Density-matrix conditions for a C₁₂H₁₂ non-Kekulé diradical with one hexagon in the Hubbard model

The molecule is C₁₂H₁₂, with the SMILES [CH2]C(=C)c1ccccc1C([CH2])=C. Its 12 carbons, numbered in that order, have one π orbital each, and the 12 bonds are 1–2–3, 4–5–…–11, 2–4, 4–9 and 10–12. The Hamiltonian is H = −t Σ hᵢⱼ + U Σ nᵢ↑nᵢ↓, where hᵢⱼ = Σσ (c†ᵢσ cⱼσ + h.c.) hops along a bond. Here t = 1 and U = 3, so energies are in units of t.

We bound E₀, the lowest energy of this finite lattice model with 12 π electrons and any spin, by minimizing ⟨H⟩ under conditions that every two-electron density matrix obeys. The dual solutions are verified in interval arithmetic.

Bounds are rounded outwards (lower ones down, upper ones up, after a tiny safety margin that can shift even round values). Gaps, gains and their percentages come from the printed numbers.

The Hückel levels are ±2.323, ±1.695, ±1.545, ±0.902, ±0.729 and 0 (twice), so 12 free electrons leave an open shell, with two in the two orbitals at 0. The best determinant found, which breaks spin symmetry with |n↑ − n↓| up to 0.82, gives E₀ ≤ −6.970 and a Lanczos vector of spin 0 over 853,776 determinants gives E₀ ≤ −8.037, a correlation energy of 1.067.

Averaged over spin rotations and the eight permutations of the atoms that preserve H, the one- and two-electron density matrices have 1525 distinct entries, which fix ⟨H⟩ and are tied by ⟨Σnᵢ⟩ = 12 and ⟨c†c(Σnᵢ − 12)⟩ = 0. Condition D asks for ⟨A†A⟩ ≥ 0 for every combination A of products cc, which gives blocks of 78 singlet and 66 triplet pairs. Alone, it lets all 66 electron pairs take the ground state of two electrons with the one-body terms divided by 11. That energy is at least −0.3837 for a singlet and −0.3653 for a triplet, so E₀ ≥ 66×(−0.3837) = −25.3242. This puts 10.29 electrons in one orbital.

Q does the same for c†c†, and G for c†c less a constant, with 144 charge and 144 spin operators. T1 and T2 ask for ⟨A†A + AA†⟩ ≥ 0 with A made of ccc or of c†cc, in which three-electron terms cancel. Here their terms lie on at most two atoms or on one of the 16 connected triples. Symmetry splits the blocks further.

conditions | largest block | seconds | E₀ ≥ | gap/correlation energy
DQ | 32 | 5.0 | −10.717 | 251%
DG | 52 | 12 | −8.468 | 40%
DQG | 52 | 14 | −8.393 | 33%
DQG + T1 | 60 | 17 | −8.270 | 22%
DQG + T2 terms within a bond | 52 | 14 | −8.393 | 33%
DQG + T2 terms on any two atoms | 146 | 20 | −8.273 | 22%
DQG + T1 + T2 | 185 | 31 | −8.182 | 14%

The optima found violate the missing conditions by these lowest eigenvalues, for A with a unit vector of coefficients over distinct products of spin orbitals.

optimum | Q (singlet, triplet) | G (charge, spin) | T1 (spin ½, 3/2) | T2 (spin ½, 3/2)
D | −4.6, −4.6 | −15, −51 | −4.0, −3.1 | −26, −25
DQ | imposed | −0.69, −0.66 | −0.12, −0.052 | −0.68, −0.53
DG | −0.056, −0.014 | imposed | −0.048, −0.026 | −0.072, −0.027
DQG | imposed | imposed | −0.011, −0.024 | −0.022, −0.025
DQG + T1 | imposed | imposed | imposed | −0.014, −0.017

A most violated T2 operator at the DQG optimum has 0%, 28% and 72% of its weight on one, two and three atoms. Of the 0.211 that T1 and T2 gain together, T1 alone brings 58% and T2 within bonds 0%. Taking one block out of DQG lowers its unrounded bound by 0.384 for G's spin block, 0.182 for G's charge block, 0.060 for D's singlets and 0.060 for Q's singlets, and by under 0.001 for D's triplets or Q's triplets. Some of the uncertified optimal moments compare with the symmetry-averaged trial state's as follows.

moment | DQ | DQG | all five | trial state
⟨n₁↑n₁↓⟩ | 0.043 | 0.073 | 0.074 | 0.078
⟨n₂↑n₂↓⟩ | 0.069 | 0.137 | 0.147 | 0.150
⟨n₄↑n₄↓⟩ | 0.069 | 0.137 | 0.151 | 0.160
⟨n₅↑n₅↓⟩ | 0.067 | 0.128 | 0.137 | 0.145
⟨n₆↑n₆↓⟩ | 0.067 | 0.131 | 0.139 | 0.145
⟨h₁₂⟩ | 1.194 | 1.095 | 1.086 | 1.110
⟨h₂₄⟩ | 0.581 | 0.728 | 0.737 | 0.667
⟨h₄₅⟩ | 1.139 | 1.081 | 1.094 | 1.111
⟨h₄₉⟩ | 1.075 | 1.006 | 1.028 | 1.058
⟨h₅₆⟩ | 1.202 | 1.164 | 1.173 | 1.186
⟨S₁·S₂⟩ | −0.814 | −0.328 | −0.313 | −0.312
⟨S₂·S₄⟩ | −0.184 | −0.134 | −0.124 | −0.089
⟨S₄·S₅⟩ | −0.635 | −0.256 | −0.254 | −0.249
⟨S₄·S₉⟩ | −0.566 | −0.210 | −0.213 | −0.220
natural occupation 5 | 1.893 | 1.753 | 1.724 | 1.770
natural occupation 6 | 1.000 | 1.000 | 1.000 | 1.000
natural occupation 7 | 1.000 | 1.000 | 1.000 | 1.000
natural occupation 8 | 0.107 | 0.247 | 0.278 | 0.230

As U varies, the first three rungs give these lower bounds.

U | best determinant | trial spin | E₀ ≤ | DQ | DG | DQG | last gap/correlation energy
−4 | −29.536 | 0 | −30.702 | −264.001 | −31.342 | −31.199 | 43%
1 | −11.672 | 0 | −11.853 | −12.602 | −11.934 | −11.916 | 35%
2 | −9.090 | 0 | −9.742 | −11.523 | −9.993 | −9.941 | 31%
4 | −5.536 | 0 | −6.702 | −10.068 | −7.280 | −7.199 | 43%
8 | −2.938 | 0 | −3.806 | −8.285 | −4.548 | −4.486 | 78%
16 | −1.492 | 0 | −1.979 | −6.324 | −2.545 | −2.517 | 110%